Adsorbed layer on the stuffed honeycomb lattice, with V₁, V₁′, V₂′, W, ε_A and ε_B

The infinite stuffed honeycomb lattice consists of the integer points (x, y), of type A where x − y is divisible by 3 and B elsewhere, with metric R² = x² + xy + y². Each site has an occupation n = 0 or 1, and H = Σ V nᵢnⱼ + Σ W nᵢnⱼnₖ, counting each pair once, with couplings labelled by symmetry class. A particle also costs ε_A on type A and ε_B on type B. The particles model adatoms on the top (A) and hollow (B) sites of a close-packed layer, ignoring any lower symmetry of the substrate. W acts on every image of the triangle (−1,0), (0,0), (0,1) (2 per site).

class | R² | example | pairs per site
1 | 1 | (0,0) to (1,0), A–B | 2
1′ | 1 | (1,0) to (0,1), B–B | 1
2′ | 3 | (0,0) to (1,1), A–A | 1

Bound the least energy per site E₀ at each coverage θ from 0 to 1, for (V₁, V₁′, V₂′, W, ε_A, ε_B) = (6, 3, 1, 1, 3, 0), (6, 2, 1, −1, 0, 3), (8, 6, 2, 1, 0, 7), (6, 3, 6, −1, 0, 6) and (5, 5, 1, −1, 0, 4).

With spatial averages θ = ⟨n⟩, P = ⟨nᵢnⱼ⟩ and T = ⟨nᵢnⱼnₖ⟩, the energy per site is E = 2V₁P₁ + V₁′P₁′ + V₂′P₂′ + 2WT + (1/3)ε_A θ_A + (2/3)ε_B θ_B. An inequality that holds in every state of a small cluster can be averaged over all the cluster's symmetry images. That makes it a linear constraint on these moments in any configuration, periodic or not. Below, a, b, c, … are the values on a cluster's sites, in order, and brackets give the classes of their pairs. Coexisting domains of two structures attain the chord between their points (θ, E). Kanamori's method proves a chord to be E₀ by writing E minus the chord as a sum of nonnegative terms. Overall θ = (θ_A + 2θ_B)/3.

For (6, 3, 1, 1, 3, 0), E = θ_A + 12P₁ + 3P₁′ + P₂′ + 2T. A search of periodic cells suggests these structures, with moments (θ_A, θ_B, P₁, P₁′, P₂′, T):
I: the empty lattice; (0, 0, 0, 0, 0, 0); θ = 0, E = 0
II: particles only where x − y ≡ 1 mod 3 (3-site cell); (0, 1/2, 0, 0, 0, 0); θ = 1/3, E = 0
III: vacancies on type A and particles on type B; (0, 1, 0, 1, 0, 0); θ = 2/3, E = 3
IV: vacancies only at (0,0), (2,2), with periods (3,0), (0,3) (9-site √3×√3 cell); (1/3, 1, 1/3, 1, 0, 1/3); θ = 7/9, E = 8
V: vacancies only at (0,0), with periods (3,0), (0,3) (9-site √3×√3 cell); (2/3, 1, 2/3, 1, 1/3, 2/3); θ = 8/9, E = 40/3
VI: the full lattice; (1, 1, 1, 1, 1, 1); θ = 1, E = 19

Chord I–II is exact, as E = θ_A + 12P₁ + 3P₁′ + P₂′ + 2T ≥ 0.
On the equilateral triangle a (0,0), b (1,0), c (0,1) [types ABB; ab, ac in class 1; bc in 1′], the integer N = a+b+c has ⟨N⟩ = θ_A + 2θ_B and ⟨N²⟩ = θ_A + 2θ_B + 4P₁ + 2P₁′, so (N−1)(N−2) ≥ 0 gives L₁ = 1 − θ_A − 2θ_B + 2P₁ + P₁′ ≥ 0.
Chord II–III is exact, as E − (9θ − 3) = 3L₁ + θ_A + 6P₁ + P₂′ + 2T ≥ 0.
On (0,0), (1,0) [types AB; in class 1], L₂ = ⟨(1−a)(1−b)⟩ = 1 − θ_A − θ_B + P₁ ≥ 0.
On (1,0), (0,1) [types BB; in class 1′], L₃ = ⟨(1−a)(1−b)⟩ = 1 − 2θ_B + P₁′ ≥ 0.
On the triangle a (−1,0), b (0,0), c (0,1) [types BAB; ab, bc in class 1; abc in T], L₄ = ⟨b(1−a)(1−c)⟩ = θ_A − 2P₁ + T ≥ 0.
Chord III–IV is exact, as E − (45θ − 27) = 16L₂ + 3L₃ + 2L₄ + 8(1 − θ_B) + P₂′ ≥ 0.
On (2,−1), (0,0), (1,1) [types AAA; all pairs in class 2′], (a+b+c−1)(a+b+c−2) ≥ 0 gives L₅ = 1 − 3θ_A + 3P₂′ ≥ 0.
Chord IV–V is exact, as E − (48θ − 88/3) = 16L₂ + 3L₃ + 2L₄ + (1/3)L₅ + 10(1 − θ_B) ≥ 0.
On (0,0), (1,1) [types AA; in class 2′], L₆ = ⟨(1−a)(1−b)⟩ = 1 − 2θ_A + P₂′ ≥ 0.
Chord V–VI is exact, as E − (51θ − 32) = 16L₂ + 3L₃ + 2L₄ + L₆ + 12(1 − θ_B) ≥ 0.

So at chemical potential μ the ground state has θ = 1/3 for 0 < μ < 9, θ = 2/3 for 9 < μ < 45, θ = 7/9 for 45 < μ < 48 and θ = 8/9 for 48 < μ < 51. A linear program at fixed θ also bounds E₀, starting from the range that the one-site moments leave each term alone (Fréchet's inequalities). At the θ of II, III, IV and V these already give E₀ ≥ 0, 3, 8 and 40/3, which they attain. The L add nothing there.

For (6, 2, 1, −1, 0, 3), E = 2θ_B + 12P₁ + 2P₁′ + P₂′ − 2T. The candidates are:
I: θ = 0, E = 0
VII: particles only at (0,0), with periods (3,0), (0,3) (9-site √3×√3 cell); (1/3, 0, 0, 0, 0, 0); θ = 1/9, E = 0
VIII: particles only at (0,0), (2,2), with periods (3,0), (0,3) (9-site √3×√3 cell); (2/3, 0, 0, 0, 1/3, 0); θ = 2/9, E = 1/3
II: θ = 1/3, E = 1
III: θ = 2/3, E = 4
IV: θ = 7/9, E = 22/3
V: θ = 8/9, E = 11
VI: θ = 1, E = 15

On the sites of L₄, ⟨ab(1−c) + bc(1−a)⟩ = 2P₁ − 2T, so L₇ = P₁ − T ≥ 0.
Chord I–VII is exact, as E = 2L₇ + 2θ_B + 10P₁ + 2P₁′ + P₂′ ≥ 0.
Chord VII–VIII is exact, as E − (3θ − 1/3) = (1/3)L₅ + 2L₇ + 10P₁ + 2P₁′ ≥ 0.
On the rhombus a (0,0), b (1,0), c (0,1), d (1,1) [types ABBA; ab, ac, bd, cd in 1; bc in 1′; ad in 2′], N = a+b+c+d has ⟨N⟩ = 2θ_A + 2θ_B and ⟨N²⟩ = 2θ_A + 2θ_B + 8P₁ + 2P₁′ + 2P₂′, so (N−1)(N−2) ≥ 0 gives L₈ = 1 − 2θ_A − 2θ_B + 4P₁ + P₁′ + P₂′ ≥ 0.
Chord VIII–II is exact, as E − (6θ − 1) = 2L₇ + L₈ + 6P₁ + P₁′ ≥ 0.
Chord II–III is exact, as E − (9θ − 2) = L₁ + 2L₇ + L₈ + 4P₁ ≥ 0.
Chord III–IV is exact, as E − (30θ − 16) = 10L₂ + 2L₃ + 2L₇ + 4(1 − θ_B) + P₂′ ≥ 0.
Chord IV–V is exact, as E − (33θ − 55/3) = 10L₂ + 2L₃ + (1/3)L₅ + 2L₇ + 6(1 − θ_B) ≥ 0.
Chord V–VI is exact, as E − (36θ − 21) = 10L₂ + 2L₃ + L₆ + 2L₇ + 8(1 − θ_B) ≥ 0.
So θ = 1/9 for 0 < μ < 3, θ = 2/9 for 3 < μ < 6, θ = 1/3 for 6 < μ < 9, θ = 2/3 for 9 < μ < 30, θ = 7/9 for 30 < μ < 33 and θ = 8/9 for 33 < μ < 36.

For (8, 6, 2, 1, 0, 7), E = (14/3)θ_B + 16P₁ + 6P₁′ + 2P₂′ + 2T. The candidates are:
I: θ = 0, E = 0
VII: θ = 1/9, E = 0
VIII: θ = 2/9, E = 2/3
IX: particles on type A and vacancies on type B; (1, 0, 0, 0, 1, 0); θ = 1/3, E = 2
III: θ = 2/3, E = 32/3
IV: θ = 7/9, E = 50/3
V: θ = 8/9, E = 70/3
VI: θ = 1, E = 92/3

Chord I–VII is exact, as E = (14/3)θ_B + 16P₁ + 6P₁′ + 2P₂′ + 2T ≥ 0.
Chord VII–VIII is exact, as E − (6θ − 2/3) = (2/3)L₅ + (2/3)θ_B + 16P₁ + 6P₁′ + 2T ≥ 0.
Chord VIII–IX is exact, as E − (12θ − 2) = (1/3)L₆ + (5/3)L₈ + (28/3)P₁ + (13/3)P₁′ + 2T ≥ 0.
On (0,0), (1,0), (1,1) [types ABA; ab, bc in 1; ac in 2′], (a+b+c−1)(a+b+c−2) ≥ 0 gives L₉ = 1 − 2θ_A − θ_B + 2P₁ + P₂′ ≥ 0.
Chord IX–III is exact, as E − (26θ − 20/3) = (14/3)L₁ + (4/3)L₈ + (2/3)L₉ + 2T ≥ 0.
Chord III–IV is exact, as E − (54θ − 76/3) = (56/3)L₂ + 6L₃ + 2L₄ + (2/3)L₉ + (4/3)P₂′ ≥ 0.
Chord IV–V is exact, as E − (60θ − 30) = 20L₂ + 6L₃ + 2L₄ + (2/3)L₅ + (10/3)(1 − θ_B) ≥ 0.
Chord V–VI is exact, as E − (66θ − 106/3) = 20L₂ + 6L₃ + 2L₄ + 2L₆ + (22/3)(1 − θ_B) ≥ 0.
So θ = 1/9 for 0 < μ < 6, θ = 2/9 for 6 < μ < 12, θ = 1/3 for 12 < μ < 26, θ = 2/3 for 26 < μ < 54, θ = 7/9 for 54 < μ < 60 and θ = 8/9 for 60 < μ < 66. At θ = 2/3 the linear program's bound, with Fréchet's inequalities always kept, drops from 32/3 to 95/9 without L₉. No other single L matters there.

For (6, 3, 6, −1, 0, 6), E = 4θ_B + 12P₁ + 3P₁′ + 6P₂′ − 2T. The candidates are:
I: θ = 0, E = 0
VII: θ = 1/9, E = 0
X: particles only at (0,0), (2,0), (0,2), with periods (2,2), (−2,4) (12-site 2×2 cell); (1/4, 1/4, 0, 0, 0, 0); θ = 1/4, E = 1
II: θ = 1/3, E = 2
III: θ = 2/3, E = 7
IV: θ = 7/9, E = 31/3
V: θ = 8/9, E = 47/3
VI: θ = 1, E = 23

Chord I–VII is exact, as E = 2L₇ + 4θ_B + 10P₁ + 3P₁′ + 6P₂′ ≥ 0.
On the centred triangle a (2,−1), b (0,0), c (1,0), d (1,1) [types AABA; ac, bc, cd in 1; ab, ad, bd in 2′], N = a+b+c+d has ⟨N⟩ = 3θ_A + θ_B and ⟨N²⟩ = 3θ_A + θ_B + 6P₁ + 6P₂′, so (N−1)(N−2) ≥ 0 gives L₁₀ = 1 − 3θ_A − θ_B + 3P₁ + 3P₂′ ≥ 0.
Chord VII–X is exact, as E − ((36/5)θ − 4/5) = 2L₇ + (4/5)L₁₀ + (38/5)P₁ + 3P₁′ + (18/5)P₂′ ≥ 0.
Chord X–II is exact, as E − (12θ − 2) = 2L₇ + 2L₈ + 2P₁ + P₁′ + 4P₂′ ≥ 0.
Chord II–III is exact, as E − (15θ − 3) = L₁ + 2L₇ + 2L₈ + 4P₂′ ≥ 0.
Chord III–IV is exact, as E − (30θ − 13) = 10L₂ + 3L₃ + 2L₇ + 6P₂′ ≥ 0.
Chord IV–V is exact, as E − (48θ − 27) = 10L₂ + 3L₃ + 2L₅ + 2L₇ + 12(1 − θ_B) ≥ 0.
Chord V–VI is exact, as E − (66θ − 43) = 10L₂ + 3L₃ + 6L₆ + 2L₇ + 24(1 − θ_B) ≥ 0.
So θ = 1/9 for 0 < μ < 36/5, θ = 1/4 for 36/5 < μ < 12, θ = 1/3 for 12 < μ < 15, θ = 2/3 for 15 < μ < 30, θ = 7/9 for 30 < μ < 48 and θ = 8/9 for 48 < μ < 66.

For (5, 5, 1, −1, 0, 4), E = (8/3)θ_B + 10P₁ + 5P₁′ + P₂′ − 2T. The candidates are:
I: θ = 0, E = 0
VII: θ = 1/9, E = 0
VIII: θ = 2/9, E = 1/3
IX: θ = 1/3, E = 1
XI: vacancies only at (0,0), (2,0), (0,1), (1,2), with periods (3,0), (0,3) (9-site √3×√3 cell); (2/3, 1/2, 1/3, 0, 1/3, 1/3); θ = 5/9, E = 13/3
XII: vacancies only where x − y ≡ 1 mod 3 (3-site cell); (1, 1/2, 1/2, 0, 1, 1/2); θ = 2/3, E = 19/3
VI: θ = 1, E = 50/3

Chord I–VII is exact, as E = 2L₇ + (8/3)θ_B + 8P₁ + 5P₁′ + P₂′ ≥ 0.
Chord VII–VIII is exact, as E − (3θ − 1/3) = (1/3)L₅ + 2L₇ + (2/3)θ_B + 8P₁ + 5P₁′ ≥ 0.
Chord VIII–IX is exact, as E − (6θ − 1) = (1/3)L₆ + 2L₇ + (2/3)L₈ + (16/3)P₁ + (13/3)P₁′ ≥ 0.
On a (2,−1), b (0,0), c (1,0), d (2,0), e (0,1), f (1,1) [types AABBBA], add these lines, whose means follow the arrows:
  −2(a + b + f) → −6θ_A
  −(d + e) − 2c → −4θ_B
  ac + ad + bc + be + cf + df + ef → 7P₁
  cd + ce → 2P₁′
  ab + af + bf → 3P₂′
  −def → −T
Over 2⁶ states the least sum is −3, so L₁₁ = 3 − 6θ_A − 4θ_B + 7P₁ + 2P₁′ + 3P₂′ − T ≥ 0.
Chord IX–XI is exact, as E − (15θ − 4) = 3L₁ + (5/3)L₇ + (1/3)L₁₁ + (4/3)P₁′ ≥ 0.
Chord XI–XII is exact, as E − (18θ − 17/3) = 4L₁ + (2/3)L₃ + L₆ + 2L₇ + (1/3)P₁′ ≥ 0.
Chord XII–VI is exact, as E − (31θ − 43/3) = 8L₂ + 5L₃ + L₆ + 2L₇ + (1/3)(1 − θ_A) ≥ 0.
So θ = 1/9 for 0 < μ < 3, θ = 2/9 for 3 < μ < 6, θ = 1/3 for 6 < μ < 15, θ = 5/9 for 15 < μ < 18 and θ = 2/3 for 18 < μ < 31. At θ = 2/3 the linear program's bound drops from 19/3 to 53/9 without L₇. No other single L matters there.

The searches whose results were kept took 0.8 s.